Weighted clusters for a compass-type model on the frustrated bilayer kagome lattice, K = (1, 0.3, 1)

Spins 1/2 with Pauli matrices σ = (X, Y, Z) sit on the infinite frustrated bilayer kagome lattice. Its 2D cell has six sites (A1 to A6), and A3(−1,1) is A3 shifted by (−1,1) cells. Each cell's 27 bonds form three symmetry classes:
class 1, K₁ = 1: x-bonds A1–A3, A1–A3(−1,1), A1–A4, A1–A4(0,1), A3–A4, A3–A4(1,0); y-bonds A2–A5, A2–A5(1,−1), A2–A6, A2–A6(1,0), A5–A6, A5–A6(0,1) (in a layer, making separate nets)
class 2, K₂ = 0.3: z-bonds A1–A5, A2–A3, A4–A6 (rungs, making dimers)
class 3, K₃ = 1: x-bonds A1–A2, A1–A6(0,1), A2–A4(1,0), A3–A5(1,−1), A3–A6, A4–A5; y-bonds A1–A2(−1,1), A1–A6, A2–A4, A3–A5, A3–A6(1,0), A4–A5(0,−1) (diagonals between the layers, making a connected net)
H = Σ K σᵞᵢσᵞⱼ counts each bond once. Here γ is the bond's own axis. Bound the ground-state energy per site, e.

Bounds are rounded outwards (lower ones down, upper ones up). Unless stated otherwise, gaps and percentages come from the printed numbers.

Let k₁, k₂, k₃ be the means of ⟨σᵞσᵞ⟩ over each class. Then e = 2k₁ + 0.15 k₂ + 2k₃. A symmetry that permutes the bonds' axes permutes X, Y and Z with them, by a rotation that includes time reversal if the permutation is odd. A site's half of its bonds splits by axis into anticommuting sums, with norms (3, 1, 0.15) at A1. Their squares add, so e ≥ −√(3² + 1² + 0.15²) ≥ −3.1659.

Any state bounds e from above. These repeat a unit along the given cell vectors, perhaps with commuting or disjoint gates on top, so that interval arithmetic can evaluate them on the infinite lattice.
optimized unit | repeated by | e ≤
18 unentangled spins | (1,1) (1,−2) | −1.5072
18 spins with 81 commuting gates exp(−iθSᶻSᶻ), one a bond, in local axes | (1,1) (1,−2) | −1.5852
one 16-site and one 2-site cluster | (1,1) (1,−2) | −1.5755
one 16-site and one 2-site cluster joined by three 4-site gates | (1,1) (1,−2) | −1.5906

For Anderson's cluster bound, spread one cell's total couplings, 12 for k₁, 0.9 for k₂ and 12 for k₃, over the matching terms in a cluster, to make an operator W. Averaged over its symmetry copies, ⟨W⟩ = 6e in the ground state, so e ≥ λ/6 for its lowest eigenvalue λ. The weights can be tuned, and other terms added with weights that cancel over equivalent places, since neither changes that average. These are six of 47 clusters tried with tuned weights, each the best trade-off of bound and simplicity in its size range, except II, picked as a weaker contrast:
I, a 5-site simplex: A1, A2, A4, A5, A6
II, a class-2 bond with four of its eight neighbours: A1, A5, A2, A3, A4(0,1), A6(0,1)
III, a 6-site simplex with one of its twelve neighbours: A1, A2, A3, A4, A5, A6, A2(−1,1)
IV, a 5-site simplex with four of its 13 neighbours: A1, A2, A4, A5, A6, A3, A2(−1,0), A5(0,−1), A3(−1,0)
V, a 6-site simplex with five of its twelve neighbours: A1, A2, A3, A4, A5, A6, A2(−1,1), A3(−1,1), A4(0,1), A6(0,1), A1(0,−1)
VI, a class-1 triangle with nine of its 15 neighbours: A1, A3, A4, A2, A5, A6, A1(0,−1), A4(1,0), A3(−1,1), A3(−1,0), A4(0,1), A1(1,−1)

The table has certified lower bounds on e, with the number of free weights in brackets. The gap is from a row's best bound to the best trial state's energy, relative to that energy's magnitude, 1.5906.
cluster | sites | bonds by class | equal weights | tuned weights | added pair terms | added four-site terms | gap | seconds
I | 5 | 4+2+4 | −2.1245 | −1.9181 (7) | −1.8824 (22) | −1.8769 (72) | 18% | 0.2
II | 6 | 4+3+4 | −2.8307 | −2.8305 (1) | −2.6432 (2) | none free | 66% | 0.2
III | 7 | 7+3+7 | −2.0300 | −1.8314 (14) | −1.8007 (44) | not run | 13% | 0.3
IV | 9 | 10+4+10 | −1.8592 | −1.7720 (21) | −1.7407 (84) | not run | 9.4% | 3
V | 11 | 13+5+13 | −1.8522 | −1.7322 (28) | −1.7074 (129) | not run | 7.3% | 21
VI | 12 | 15+3+12 | −1.8082 | −1.7457 (7) | −1.7205 (30) | not run | 8.2% | 7
On V, tuned weights close 46% of the gap from −1.8522 and added pair terms 9.5%. The 5 sites of I beat the 6 of II by 0.7663.

Number the sites of VI from 1 to 12. Each row's terms share its weight evenly.
for | terms | equal weight | mean in a ground state of that W | tuned weight
k₁ | 1–2, 1–3, 2–3 | 2.4 | −0.309 | 3.42
k₁ | 1–9, 2–8, 3–7 | 2.4 | −0.405 | 0.91
k₁ | 1–11, 2–12, 3–10 | 2.4 | −0.053 | 1.48
k₁ | 4–5, 4–6, 5–6 | 2.4 | −0.235 | 5.06
k₁ | 7–10, 8–12, 9–11 | 2.4 | −0.495 | 1.13
k₂ | 1–5, 2–4, 3–6 | 0.9 | −0.080 | 0.9
k₃ | 1–4, 2–6, 3–5 | 3 | −0.668 | 4.15
k₃ | 1–6, 2–5, 3–4 | 3 | −0.426 | 4.61
k₃ | 4–8, 5–9, 6–7 | 3 | −0.729 | 1.54
k₃ | 4–12, 5–11, 6–10 | 3 | −0.571 | 1.7
Equal weights let k₁ be −0.495 on 7–10 but −0.053 on the equivalent 1–11. Tuning gives these two terms the weights 0.38 and 0.49, and both means become −0.289 in a mixture of the tuned W's lowest states. With these rounded weights, interval Cholesky factorization proves W ≥ −10.4739, so e ≥ −1.7457.

That optimum still tells apart operators that the lattice makes equivalent. Added terms equalize the sets (a), (b) and (c) in turn, each the best of up to four tried, using ten of the 23 further free weights.
set | added terms | mean just before its turn | weight
(a) | Y₁Y₄, Y₂Y₆, Y₃Y₅ | 0.309 | 1.2
(a) | X₁X₆, X₂X₅, X₃X₄ | 0.319 | 1.2
(a) | Y₄Y₈, Y₆Y₇, Y₅Y₉ | −0.040 | −1.6
(a) | X₆X₁₀, X₅X₁₁, X₄X₁₂ | 0.209 | −0.8
(b) | Y₁Y₂, Y₁Y₃, Y₂Y₃ | −0.157 | 0.1
(b) | Y₁Y₉, Y₂Y₈, Y₃Y₇ | −0.048 | 0.7
(b) | Y₁Y₁₁, Y₃Y₁₀, Y₂Y₁₂ | −0.178 | −0.3
(b) | X₄X₅, X₄X₆, X₅X₆ | −0.147 | 0.3
(b) | Y₇Y₁₀, Y₉Y₁₁, Y₈Y₁₂ | −0.259 | −0.8
(c) | Z₁Z₄, Z₂Z₆, Z₃Z₅ | 0.105 | −0.7
(c) | Z₁Z₆, Z₂Z₅, Z₃Z₄ | 0.096 | −0.7
(c) | Z₄Z₈, Z₆Z₇, Z₅Z₉ | 0.167 | 1.1
(c) | Z₆Z₁₀, Z₅Z₁₁, Z₄Z₁₂ | 0.120 | 0.3
The ten earlier weights are now 3.6, 0.8, 1.8, 4.9, 0.9, 0.9, 4.3, 4.5, 1.4, 1.8. With this rounding, W ≥ −10.3547, so e ≥ −1.7258, a gain of 0.0199. With unrounded weights, the three steps bring 33%, 34% and 33% of the gain. The table's −1.7205 comes from a separate certificate, with all 30 free weights tuned to seven decimals.

The best lower bound is the table's entry for V with added pair terms, whose certificate isn't printed. So −1.7074 ≤ e ≤ −1.5906, which is 0.0834 to 0.2002 below the unentangled state's −1.5072.
uncertified mean | optimum of cluster V | best trial state | difference × coefficient in e
k₁ | −0.2847 | −0.2872 | −0.0050
k₂ | −0.0732 | −0.0606 | 0.0019
k₃ | −0.5635 | −0.5036 | 0.1198
The last column adds up to 0.1167, which differs from cluster V's gap of 0.1168 owing to rounding.

Retuning cluster V, without added terms, at other values of K₂ gives these bounds, beside its uncertified means:
K₂ | e ≥ | k₁ | k₂ | k₃
−0.3 | −1.7262 | −0.29 | 0.04 | −0.57
−0.1 | −1.7243 | −0.29 | −0.0001 | −0.58
0.1 | −1.7263 | −0.28 | −0.04 | −0.58
0.5 | −1.7420 | −0.28 | −0.12 | −0.57
0.7 | −1.7556 | −0.28 | −0.16 | −0.57
1.1 | −1.7944 | −0.28 | −0.23 | −0.56
Used as a trial state at another K₂, the original ground state has energy e + (0.5 k₂)(K₂ − 0.3), which can't be below that row's bound. Since e ≤ −1.5906, K₂ = 1.1 gives k₂ ≥ (−1.7944 + 1.5906)/0.4 ≥ −0.510 and K₂ = −0.3 gives k₂ ≤ (−1.7262 + 1.5906)/(−0.3) ≤ 0.452.